Barta's bound for the XXZ model on a polyhedron of 8 triangles and 10 quadrilaterals

For 16 spins 1/2, H = Σ (−SᵢˣSⱼˣ − SᵢʸSⱼʸ + 0.5 SᵢᶻSⱼᶻ) over 32 bonds: the path 1–2–…–16, 1–5, 1–7, 2–8, 2–11, 3–5, 3–11, 4–12, 4–16, 5–16, 6–15, 7–9, 7–14, 8–11, 9–14, 10–13, 13–15, 13–16. Bound the lowest energy E with total Sᶻ = 0, and the step from E to the lowest energy with Sᶻ = 1.

Bounds are rounded outwards (lower ones down, upper ones up) unless marked “about”, and the stars' minima are rounded down. Errors and the step's range come from the printed bounds.

Every exchange element is −1/2, though the graph has odd loops, so E ≥ min Hψ/ψ for any ψ > 0 on the 12,870 configurations with 8 spins down. If a counts antiparallel bonds, ψ = 1 has Hψ/ψ = 4 − 0.75a. As a is at most 28 and averages 32×2×8×8/(16×15) = 256/15, −17 ≤ E ≤ −8.800.

Take ψ = tᵃ with t = 1.18. Exchanging an antiparallel bond's spins adds −½t^(the change in a) to the diagonal energy. The worst configuration at each a:
a | configurations | down spins of the worst | Hψ/ψ
28 | 2 | {2,4,5,7,9,11,13,15} | −3 − ½(4t⁻³ + 16t⁻⁴ + 8t⁻⁵) ≥ −10.093
25 | 8 | {2,4,5,6,7,9,11,13} | −2.25 − ½(t³ + 2t⁻¹ + 4t⁻² + 6t⁻³ + 6t⁻⁴ + 4t⁻⁵ + 2t⁻⁶) ≥ −9.974
24 | 80 | {1,3,4,6,8,10,13,14} | −2 − ½(t + 3 + 4t⁻¹ + 3t⁻² + 6t⁻³ + 6t⁻⁴ + t⁻⁵) ≥ −10.455
23 | 104 | {1,4,5,6,8,11,13,14} | −1.75 − ½(2t + 2 + 2t⁻¹ + 8t⁻² + 7t⁻³ + 2t⁻⁴) ≥ −10.297
22 | 196 | {2,4,5,6,8,10,13,14} | −1.5 − ½(4 + 12t⁻¹ + 6t⁻²) ≥ −10.740
21 | 608 | {1,4,5,6,8,10,12,14} | −1.25 − ½(2t³ + 2t² + 2t + 2 + 6t⁻² + 3t⁻³ + 2t⁻⁴ + 2t⁻⁵) ≥ −10.486
20 | 1194 | {2,3,4,6,7,10,13,14} | −1 − ½(4t + 8 + 8t⁻¹) ≥ −10.750
19 | 1608 | {1,3,5,6,9,11,12,14} | −0.75 − ½(t⁵ + t² + 4t + 5 + 4t⁻¹ + 2t⁻² + 2t⁻³) ≥ −10.472
18 | 1888 | {3,5,6,7,10,11,12,14} | −0.5 − ½(4t³ + t² + t + 6 + 5t⁻¹ + t⁻²) ≥ −10.551
17 | 2016 | {3…7,10,11,14} | −0.25 − ½(t⁴ + 2t³ + 3t² + 5t + 3 + 2t⁻¹ + t⁻²) ≥ −10.608
16 | 1882 | {3,4,5,6,9,10,11,14} | −½(3t⁴ + t³ + 2t² + 6t + 3 + t⁻¹) ≥ −10.586
15 | 1320 | {3…7,9,10,12} | 0.25 − ½(t⁵ + 2t⁴ + t³ + 5t² + 3t + 3) ≥ −10.406
14 | 820 | {1,4,5,6,7,9,10,12} | 0.5 − ½(2t⁵ + 4t³ + 8t²) ≥ −10.644
13 | 576 | {1,3…7,9,10} | 0.75 − ½(2t⁵ + t⁴ + 5t³ + 5t²) ≥ −10.096
12 | 328 | {1,3…7,9,14} | 1 − ½(4t⁵ + 4t³ + 4t²) ≥ −9.647
11 | 136 | {1…6,10,11} | 1.25 − ½(t⁵ + 3t⁴ + 3t³ + 3t² + t) ≥ −7.946
10 | 72 | {2,3,6…11} | 1.5 − ½(2t⁶ + 2t⁴ + 4t³ + 2t²) ≥ −7.817
9 | 24 | {1,2,3,5,6,7,8,11} | 1.75 − ½(3t⁵ + 4t⁴ + 2t³) ≥ −7.203
8 | 8 | {1,2,3,7…11} | 2 − ½(2t⁶ + 4t⁴ + 2t³) ≥ −6.221
So E ≥ −10.750. Raising t worsens the row a = 14, and lowering it a = 20. Numerically, those values of a hold 0.84% and 19% of the true state's weight.

For comparison, a star of d bonds with Sᶻ = m has its lowest level at −Δ/4 − ½√((d+1)²/4 + (Δ² − 1)m²) if |m| ≤ (d − 1)/2, where Δ = 0.5 is the zz coupling. Its polarized states, at Δd/4, lie higher. H is half the sum of the stars of 3, 4 and 5 bonds around every site, with the minima −0.125 − 4/4, −0.125 − ½√(2.5² − 0.75×0.5²) and −0.125 − 6/4, so E ≥ ½(−4×1.125 − 8×1.357 − 4×1.625) = −10.928.

The eigenvector certifies −9.83303 ≤ E ≤ −9.83302. Barta's and Rayleigh's bounds, each optimized, with parameters counted after symmetry and errors relative to that upper end:
  tᵃ (1 parameter, 0.1 s): −10.747 (9.3%) and −9.747 (0.87%)
  a factor per bond (5 parameters, 0.1 s): −10.630 (8.1%) and −9.757 (0.77%)
  + pairs at distance 2 (15 parameters, 0.3 s): −10.298 (4.7%) and −9.819 (0.14%)
  + all pairs (19 parameters, 0.3 s): −10.167 (3.4%) and −9.8240 (0.092%)
Rayleigh's best t is about 1.213, and at its unrounded value Barta's bound is about −11.6.

With 7 spins down, such functions give [−9.927, −9.6031]. So by them alone the step lies between −9.927 + 9.824 = −0.103 and −9.6031 + 10.167 = 0.5639, which doesn't even show its sign. That sector's eigenvector certifies [−9.61030, −9.61029], and the two eigenvectors narrow the difference to [0.22272, 0.22274].